The low levels of LiH₇⁹⁺ as a hexagonal umbrella

Nucleus 1 (charge 1) is at (0,0,0); nuclei 2–7 (charge 1) are at height z = −0.6, 1.5 from the z axis, at azimuths 0°, 60°, …, 300°; nucleus 8 (charge 3) is at (0,0,1.5). They are held fixed. An electron in ℝ³, at distances r₁, …, r₈ from them, has H = −½Δ − 1/r₁ − … − 1/r₇ − 3/r₈ in atomic units. Which levels lie below −3.51125, and in what order?

Bounds are rounded outwards (lower ones down, upper ones up). Gaps come from the printed bounds, as does the estimate's percentage error, which is rounded down.

The point group C₆v makes the sites within {2–7} equivalent. Its 6 symmetry sectors are named here by a function that belongs to each, about the centroid, (s) being the invariant one and φ the azimuth; (x,y) and (xy) are 2-fold. The second level of (s) is called 2(s). One s orbital on each of the 8 sites spans 3×(s), (x,y), (xy) and (cos 3φ), and the 24 p orbitals span 4×(s), 5×(x,y), 3×(xy), 2×(cos 3φ), (sin 3φ) and (sin 6φ).

Charge 3 alone has shells at −9/2, −9/8 and −1/2, and the others add −2.99 at its site. First-order perturbation theory within each shell is uncertified, and its states needn't resemble the true ones. Matched to each sector's levels by rank, it puts 1(s) near −7.491, 2(s) near −4.966, 1(x,y) near −3.821, 3(s) near −3.205, 4(s) near −3.126, 2(x,y) near −2.857 and 1(xy) near −2.430.

By Birman–Schwinger, the levels below −(2.65)²/2 are as many as the eigenvalues above 2.65 of Σ ZᵢPᵢₙ/n, where Zᵢ is site i's charge and Pᵢₙ projects on its shell n of Sturmians (hydrogen orbitals with exponent 2.65) in the inner product of −½Δ + 3.51125. Past shell N, replacing 1/n by 0 can only lower that count, and by 1/(N+1) only raise it. The larger count is finite once 10/(N+1) < 2.65, from N = 3 on. Interval arithmetic gives these numbers of levels in each sector, and of states in all:
N | (s) | (x,y) | (xy) | others | states | time
2 | ≥1 | ≥0 | ≥0 | ≥0 | ≥1 | 9 ms
3 | 2–13 | 0–8 | 0–6 | 0–4 | 2–45 | 30 ms
4 | 2–6 | 1–2 | 0–1 | 0–1 | 4–13 | 40 ms
6 | 4 | 2 | 1 | 0 | 10 | 70 ms
So exactly 10 states, not counting spin, lie below −3.51125.

Moving the exponent from 2.65 until a count changes encloses each level E.
level | N=4 (0.2 s) | N=8 (0.4 s) | N=13 (7.3 s) | functions | last gap/(−E)
1(s) | [−9.75, −5.73] | [−7.90, −7.11] | [−7.64, −7.41] | 695 | 3%
2(s) | [−6.01, −4.77] | [−5.846, −5.747] | [−5.819, −5.792] | 695 | 0.5%
3(s) | [−4.85, −2.97] | [−4.40, −4.26] | [−4.354, −4.317] | 695 | 0.9%
4(s) | [−4.35, −2.71] | [−3.866, −3.771] | [−3.830, −3.804] | 695 | 0.7%
1(x,y) | [−5.01, −3.81] | [−4.795, −4.765] | [−4.7860, −4.7798] | 1095 | 0.1%
2(x,y) | [−4.40, −2.42] | [−3.848, −3.781] | [−3.830, −3.819] | 1095 | 0.3%
1(xy) | [−4.31, −2.42] | [−3.815, −3.762] | [−3.8004, −3.7904] | 1083 | 0.3%
Of 14 pairs of levels in different sectors, these columns order 5, 11 and 13. N = 13 proves 1(s) < 2(s) < 1(x,y) < 3(s) < (4(s), 2(x,y), overlapping) < 1(xy).

The counts are also what Lehmann's method needs. If (H−λ)(H+3.51125) is negative on the span of m independent trial functions of a sector, the top m of its counted levels lie above λ. With Ritz's upper bounds, even-tempered s, p, d and f Gaussians of that symmetry give
1(s) in [−7.542674, −7.542587], 2(s) in [−5.808305, −5.808278], 3(s) in [−4.33865, −4.33846] and 4(s) in [−3.81833, −3.81786] (231 functions, 30 s);
1(x,y) in [−4.783827, −4.783768] and 2(x,y) in [−3.82703, −3.82667] (208 functions, 72 s).
Taking the better of each pair of bounds, 1(s) < 2(s) < 1(x,y) < 3(s) < 2(x,y) < 4(s) < 1(xy).

The first excitation, to 2(s), costs between 1.73 and 1.74. The first-order estimate wrongly puts 4(s) below 2(x,y). The estimate −2.430 for 1(xy) is at least 35% too high.

With all lengths times 0.5, N = 13 gives 1(s) in [−11.180, −11.147], 2(s) in [−8.866, −8.824], 1(x,y) in [−7.4389, −7.4348], 3(s) in [−5.5858, −5.5809], 2(x,y) in [−4.9654, −4.9612], 4(s) in [−5.192, −5.167] and 1(xy) in [−4.9269, −4.9226]. So on the way 2(x,y) crosses 4(s).